An electron around a charged core in a spherical shell: local-energy bounds

In effective atomic units, H = −½∇² + 1/r acts in the 3D continuum region 0.5 < r < 1, with ψ = 0 on both walls. Bound E, the lowest level with ℓ = 2, from both sides. Levels are counted within that sector.

Bounds, including intermediate ones, are rounded outwards (lower ones down, upper ones up). Gaps and shortfalls come from the printed numbers.

Since 1/r ≥ 1, and the lowest level without it is at least 25.28, E ≥ 26.28.

Put r = 0.5 + ½x and write the radial function as f(x)/r. On 0 < x < 1,
  Hf = [−(2 + 4x + 2x²)f″ + (14 + 2x)f]/(1 + 2x + x²).
The boundary conditions are f(0) = 0 and f(1) = 0. If f > 0 inside, E lies between the extremes of the local energy e = Hf/f (Barta). For e to stay finite, f needs f″(0) = 0 and f″(1) = 0.

Degree 4 allows:
  f = x(1 − x)(1 + x − x²) = x − 2x³ + x⁴,
  f′ = 1 − 6x² + 4x³,
  f″ = −12x + 12x²,
  (1 + 2x + x²)·Hf = 38x + 26x² − 52x³ − 14x⁴ + 2x⁵,
  e = (38 + 64x + 12x² − 2x³)/(1 + 3x + 2x² − x³ − x⁴).
Expand both polynomials in x^j(1 − x)^(4 − j):
j | numerator | denominator | ratio
0 | 38 | 1 | 38.0
1 | 216 | 7 | 30.9
2 | 432 | 17 | 25.4
3 | 366 | 16 | 22.9
4 | 112 | 4 | 28.0
The denominators are positive, so f has no other zero and e is a weighted mean of the ratios. Rows 3 and 0, rounded outwards, prove 22.8 ≤ E ≤ 38.0.

Degree 8 does better:
  f = x(1 − x)(17 + 17x − x² − 18x³ − 2x⁴ + 8x⁵ − 2x⁶) = 17x − 18x³ − 17x⁴ + 16x⁵ + 10x⁶ − 10x⁷ + 2x⁸,
  f′ = 17 − 54x² − 68x³ + 80x⁴ + 60x⁵ − 70x⁶ + 16x⁷,
  f″ = −108x − 204x² + 320x³ + 300x⁴ − 420x⁵ + 112x⁶,
  (1 + 2x + x²)·Hf = 454x + 874x² + 140x³ − 1746x⁴ − 810x⁵ + 1028x⁶ + 272x⁷ − 216x⁸ + 4x⁹,
  e = (454 + 1328x + 1468x² − 278x³ − 1088x⁴ − 60x⁵ + 212x⁶ − 4x⁷)/(17 + 51x + 50x² − 3x³ − 39x⁴ − 14x⁵ + 12x⁶ + 4x⁷ − 2x⁸).
Expand both polynomials in x^j(1 − x)^(8 − j):
j | numerator | denominator | ratio
0 | 454 | 17 | 26.706
1 | 4960 | 187 | 26.524
2 | 23476 | 883 | 26.587
3 | 61842 | 2320 | 26.656
4 | 97802 | 3671 | 26.642
5 | 94072 | 3537 | 26.597
6 | 53344 | 2003 | 26.632
7 | 16234 | 608 | 26.701
8 | 2032 | 76 | 26.737
Rows 1 and 8 prove 26.524 ≤ E ≤ 26.737. Subdivision sharpens that to 26.597 ≤ E ≤ 26.737, with e least near x = 0.15.

The next level in the sector is Δ ≈ 59.6 higher. Polynomials fitted to flatten e about a numerical solution's energy, checked exactly, give:
degree | lower | upper | gap/Δ | seconds
6 | 26.35 | 26.94 | 0.0099 | 0.008
8 | 26.619 | 26.647 | 4.7e-4 | 0.01
10 | 26.63236 | 26.63268 | 5.4e-6 | 0.02
12 | 26.632507 | 26.632535 | 4.7e-7 | 0.02

At E ≈ 26.63 the eigenfunction's series begins x − 1.05x³ − 1.08x⁴ + 1.28x⁵, and f/17 begins x − 1.06x³ − x⁴ + 0.941x⁵. The printed f of degree 8 has ⟨r⟩ ≈ 0.7547, against 0.7546 for the eigenfunction (both uncertified). Its bounds are 0.0023 Δ apart, while its mean energy is only 9.2e-8 Δ above E (from unrounded values). The comparison bound falls short of the best upper bound by 0.0059 Δ (potential's minimum).

The sector's lowest level of H + g/r is concave in g, with slope ⟨1/r⟩. Local-energy bounds put it above 27.97687 at g = 1, above 25.28725 at g = −1 and below 26.63253 at g = 0. The two chords give 1.34434 ≤ ⟨1/r⟩ ≤ 1.34528.